Three-index conditions on a few orbitals: PbH₂⁺ with H1–Pb–H2 at 90°, (5e, 6o)

The model geometry is C2v, with these bond lengths in Å: each Pb–H 1.81. Angle: H1–Pb–H2 121°. From there the angle H1–Pb–H2 is set to 90°. H is the Coulomb Hamiltonian of 5 electrons in the 6 natural orbitals of a ²A₁ CASSCF/def2-SVP (core potential on Pb) solution, with 9 inner orbitals (4 a₁, 1 a₂, 2 b₁, 2 b₂) kept full. This finite model is defined by its integrals in double precision, and its lower bounds say nothing about the continuum.

Orbitals (C2v labels; main atomic weights):
1 (a₁): σ(Pb–H); Pb 6s 72%, H 1s 25%
2 (b₂): σ(Pb–H); H 1s 58%, Pb 6p 39%
3 (a₁): nonbonding; Pb 6p 51%, H 1s 28%
4 (b₂): σ*(Pb–H); Pb 6p 55%, H 1s 41%
5 (a₁): σ*(Pb–H); H 1s 45%, Pb 6p 41%
6 (b₁): Pb 6pπ

The determinant Φ with occupations |221000⟩ and unpaired spins up lies at −192.6354 hartree. E is H's lowest doublet eigenvalue, in millihartree (mEh) from there, and −E will be called the correlation energy. On which orbitals must T1 and T2′ be imposed to mend the DQG lower bound?

Energy bounds are rounded outwards (lower ones down, upper ones up). The gaps and percentages that follow come from the printed numbers.

⟨H⟩ is linear in the one- and two-electron density matrices (the moments), so its minimum under conditions that every state obeys is a lower bound, here certified in interval arithmetic. The minimizing moments are called the optimum. With annihilators a, occupations n = a†a and their total N, ⟨B†B⟩ ≥ 0 for any linear combination B of monomials aa (D), a†a† (Q) or a†a (G). For aaa (T1) or a†aa (T2), the three-electron terms cancel in ⟨B†B + BB†⟩ ≥ 0. T2′ is ⟨B†B + CC†⟩ ≥ 0, where C is of type a†aa and B adds single annihilators to it. With S_z = S = 1/2, the sum rules are ⟨X(N↑ − 3)⟩ = ⟨X(N↓ − 2)⟩ = ⟨XS₊⟩ = 0 for X = 1 or a†a.

Full CI (59 ²A₁ functions) gives a state Ψ with the leading weights |221000⟩ 0.938, |202010⟩ 0.0098, |211100⟩ 0.0088, |201200⟩ 0.0068, |112100⟩ 0.0060, |210110⟩ 0.0059 and occupations 1.968, 1.931, 1.007, 0.042, 0.039, 0.014. Ψ proves E ≤ −52.3810 and is numerically exact, so a lower bound's gap to that is its own slack. DQG gives E ≥ −56.32 in 0.2 s, a gap of 3.939 mEh, or 7.5% of the correlation energy.

Restricted to k orbitals, T1 and T2′ are matrices with one row for each operator, or C(2k,3) + 2k C(2k,2) + 2k rows. The DQG optimum, with (uncertified) occupations 1.965, 1.920, 1.005, 0.044, 0.041, 0.024, violates them by over 10⁻⁵ on 6 of the 15 pairs, 17 of the 20 triples and 15 of the 15 quadruples of orbitals. An eigenvalue is the least value of a condition's mean square over B with coefficients of norm 1. Each line below adds the conditions on one of the most violated sets to DQG, or on all sets of a size at once, as separate matrices.
orbitals | rows | lowest eigenvalue | E ≥ | DQG gap closed
{2,6} | 32 | −0.0034 | −56.28 | 1.0%
{3,6} | 32 | −0.0024 | −56.28 | 1.0%
{1,3,5} | 116 | −0.0044 | −56.16 | 4.1%
{1,3,6} | 116 | −0.0042 | −56.05 | 6.9%
{2,4,6} | 116 | −0.0036 | −56.26 | 1.5%
{1,2,3,5} | 288 | −0.0079 | −55.51 | 21%
{2,3,4,5} | 288 | −0.0064 | −55.72 | 15%
{1,2,3,4} | 288 | −0.0061 | −55.52 | 20%
{1,3,4,5} | 288 | −0.0057 | −55.54 | 20%
all pairs | 480 | – | −56.25 | 1.8%
all triples | 2320 | – | −55.81 | 13%
all quadruples | 4320 | – | −54.292 | 51%

Now grow the best of those quadruples, 1, 2 [σ(Pb–H)], 3 [nonbonding] and 5 [σ*(Pb–H)], by adding each time the orbital that exposes the lowest eigenvalue. The DQG optimum violates T1 on the set. Take B₁ = a₅↓a₅↑a₃↓, B₂ = a₂↓a₂↑a₁↓ and B₃ = a₅↑a₃↓a₁↓, with {B₁†, B₂} = 0 (braces are anticommutators).
rounded mean of | Ψ | DQG
{B₁†, B₁} = n₃↓n₅↑n₅↓ + (1−n₃↓)(1−n₅↑)(1−n₅↓) = 1 − n₃↓ − n₅↑ − n₅↓ + n₃↓n₅↑ + n₃↓n₅↓ + n₅↑n₅↓ | 0.9553 | 0.9539
{B₂†, B₂} = n₁↓n₂↑n₂↓ + (1−n₁↓)(1−n₂↑)(1−n₂↓) | 0.9399 | 0.9497
{B₃†, B₃} = n₁↓n₃↓n₅↑ + (1−n₁↓)(1−n₃↓)(1−n₅↑) | 0.0189 | 0.0113
{B₁†, B₃} = [n₃↓n₅↑ − (1−n₃↓)(1−n₅↑)]a†₅↓a₁↓ = −(1 − n₃↓ − n₅↑)a†₅↓a₁↓ | 0.0314 | 0.0347
{B₂†, B₃} = [n₁↓ + (1−n₁↓)]a†₂↑a†₂↓a₅↑a₃↓ = a†₂↑a†₂↓a₅↑a₃↓ | 0.0969 | 0.1026
For B = B₁ + 2B₂ − 18B₃, the last column gives ⟨B†B + BB†⟩ = 0.9539 + 4×0.9497 + 324×0.0113 − 36×0.0347 − 72×0.1026 = −0.2225, against 2.7313 in Ψ.
The DQG optimum violates T2′ on the set. Take B₁ = a†₅↓a₂↑a₁↑ and B₂ = a†₁↓a₂↑a₁↑.
rounded mean of | Ψ | DQG
{B₁†, B₁} = n₁↑n₂↑(1−n₅↓) + (1−n₁↑)(1−n₂↑)n₅↓ = n₅↓ + n₁↑n₂↑ − n₁↑n₅↓ − n₂↑n₅↓ | 0.9557 | 0.9556
{B₂†, B₂} = n₁↑(1−n₁↓)n₂↑ + (1−n₁↑)n₁↓(1−n₂↑) | 0.0080 | −0.0004
{B₁†, B₂} = −[n₁↑n₂↑ − (1−n₁↑)(1−n₂↑)]a†₁↓a₅↓ = (1 − n₁↑ − n₂↑)a†₁↓a₅↓ | 0.0299 | 0.0333
The last column's −0.0004 for B₂ is already impossible, and the cross term makes it worse. For B = B₁ − 17B₂, ⟨B†B + BB†⟩ = 0.9556 − 289×0.0004 − 34×0.0333 = −0.2922, against 2.2511 in Ψ. With 288 rows on {1,2,3,5} (0.3 s), E ≥ −55.51: 21% of the DQG gap is closed.

Adding orbital 4 or 6 would expose an eigenvalue of −0.0086 or −0.0046, so 4 [σ*(Pb–H)] is next. The previous optimum violates T1 on the enlarged set. Take B₁ = a₅↓a₅↑a₄↑, B₂ = a₅↑a₄↑a₃↓ and B₃ = a₄↑a₂↓a₂↑.
rounded mean of | Ψ | optimum
{B₁†, B₁} = n₄↑n₅↑n₅↓ + (1−n₄↑)(1−n₅↑)(1−n₅↓) = 1 − n₄↑ − n₅↑ − n₅↓ + n₄↑n₅↑ + n₄↑n₅↓ + n₅↑n₅↓ | 0.9467 | 0.9504
{B₂†, B₂} = n₃↓n₄↑n₅↑ + (1−n₃↓)(1−n₄↑)(1−n₅↑) | 0.9473 | 0.9485
{B₃†, B₃} = n₂↑n₂↓n₄↑ + (1−n₂↑)(1−n₂↓)(1−n₄↑) | 0.0154 | 0.0114
{B₁†, B₂} = [n₄↑n₅↑ − (1−n₄↑)(1−n₅↑)]a†₅↓a₃↓ = −(1 − n₄↑ − n₅↑)a†₅↓a₃↓ | 0.0004 | 0.0014
{B₁†, B₃} = [n₄↑ + (1−n₄↑)]a†₅↑a†₅↓a₂↓a₂↑ = a†₅↑a†₅↓a₂↓a₂↑ | −0.0657 | −0.0627
{B₂†, B₃} = −[n₄↑ + (1−n₄↑)]a†₃↓a†₅↑a₂↓a₂↑ = −a†₃↓a†₅↑a₂↓a₂↑ | −0.0969 | −0.1007
For B = B₁ + B₂ + 10B₃, the last column gives ⟨B†B + BB†⟩ = 0.9504 + 0.9485 + 100×0.0114 + 2×0.0014 − 20×0.0627 − 20×0.1007 = −0.2263, against 0.1828 in Ψ.
The previous optimum violates T2′ on the enlarged set. Take B₁ = a†₂↓a₅↑a₄↑, B₂ = a†₃↓a₄↑a₂↑ and B₃ = a†₅↓a₄↑a₂↑.
rounded mean of | Ψ | optimum
{B₁†, B₁} = (1−n₂↓)n₄↑n₅↑ + n₂↓(1−n₄↑)(1−n₅↑) = n₂↓ − n₂↓n₄↑ − n₂↓n₅↑ + n₄↑n₅↑ | 0.9460 | 0.9463
{B₂†, B₂} = n₂↑(1−n₃↓)n₄↑ + (1−n₂↑)n₃↓(1−n₄↑) | 0.0147 | 0.0134
{B₃†, B₃} = n₂↑n₄↑(1−n₅↓) + (1−n₂↑)(1−n₄↑)n₅↓ | 0.0130 | 0.0092
{B₁†, B₂} = −[n₄↑ + (1−n₄↑)]a†₃↓a†₅↑a₂↓a₂↑ = −a†₃↓a†₅↑a₂↓a₂↑ | −0.0969 | −0.1007
{B₁†, B₃} = [n₄↑ + (1−n₄↑)]a†₅↑a†₅↓a₂↓a₂↑ = a†₅↑a†₅↓a₂↓a₂↑ | −0.0657 | −0.0627
{B₂†, B₃} = −[n₂↑n₄↑ − (1−n₂↑)(1−n₄↑)]a†₅↓a₃↓ = (1 − n₂↑ − n₄↑)a†₅↓a₃↓ | 0.0013 | 0.0003
For B = B₁ + 5B₂ + 4B₃, the last column gives ⟨B†B + BB†⟩ = 0.9463 + 25×0.0134 + 16×0.0092 − 10×0.1007 − 8×0.0627 + 40×0.0003 = −0.0681, against 0.0789 in Ψ. With 580 rows on {1,2,3,4,5} (1.2 s), E ≥ −52.667: 93% of the DQG gap is closed.

Orbital 6 [Pb 6pπ] comes last. The previous optimum violates T2′ on the enlarged set. Take B₁ = n₆↑a₅↑, B₂ = n₆↓a₅↑ and B₃ = a†₆↓a₆↑a₁↓.
rounded mean of | Ψ | optimum
{B₁†, B₁} = n₅↑n₆↑ + (1−n₅↑)n₆↑ = n₆↑ | 0.00677 | 0.00774
{B₂†, B₂} = n₅↑n₆↓ + (1−n₅↑)n₆↓ | 0.00677 | 0.00732
{B₃†, B₃} = n₁↓n₆↑(1−n₆↓) + (1−n₁↓)(1−n₆↑)n₆↓ | 0.00000 | 0.00032
{B₁†, B₂} = n₅↑n₆↑n₆↓ + (1−n₅↑)n₆↑n₆↓ = n₆↑n₆↓ | 0.00677 | 0.00730
{B₁†, B₃} = a†₆↓a₆↑a₁↓a†₅↑a†₆↑a₆↑ = −a†₅↑a†₆↓a₆↑a₁↓ | 0.00000 | 0.00041
{B₂†, B₃} = a†₅↑a†₆↓a₆↓a†₆↓a₆↑a₁↓ = a†₅↑a†₆↓a₆↑a₁↓ | 0.00000 | −0.00041
For B = B₁ − B₂ − B₃, the last column gives ⟨B†B + BB†⟩ = 0.00774 + 0.00732 + 0.00032 − 2×0.00730 − 2×0.00041 − 2×0.00041 = −0.00086, against 0.00000 in Ψ. With 1,024 rows on {1,2,3,4,5,6} (1.6 s), E ≥ −52.3977: 99.6% of the DQG gap is closed, and 0.0167 mEh (0.032% of the correlation energy) is left.

Leaving one orbital out loses part of the full gain, from DQG to T1 and T2′ on all orbitals:
orbital | occupation in Ψ | E ≥ | share of the full gain lost
1 [σ(Pb–H)] | 1.968 | −55.42 | 77%
2 [σ(Pb–H)] | 1.931 | −54.86 | 63%
3 [nonbonding] | 1.007 | −55.51 | 79%
4 [σ*(Pb–H)] | 0.042 | −54.57 | 55%
5 [σ*(Pb–H)] | 0.039 | −54.93 | 65%
6 [Pb 6pπ] | 0.014 | −52.667 | 6.9%

So 5 of the 6 orbitals, with 57% of the rows, bring 93% of what all 6 gain.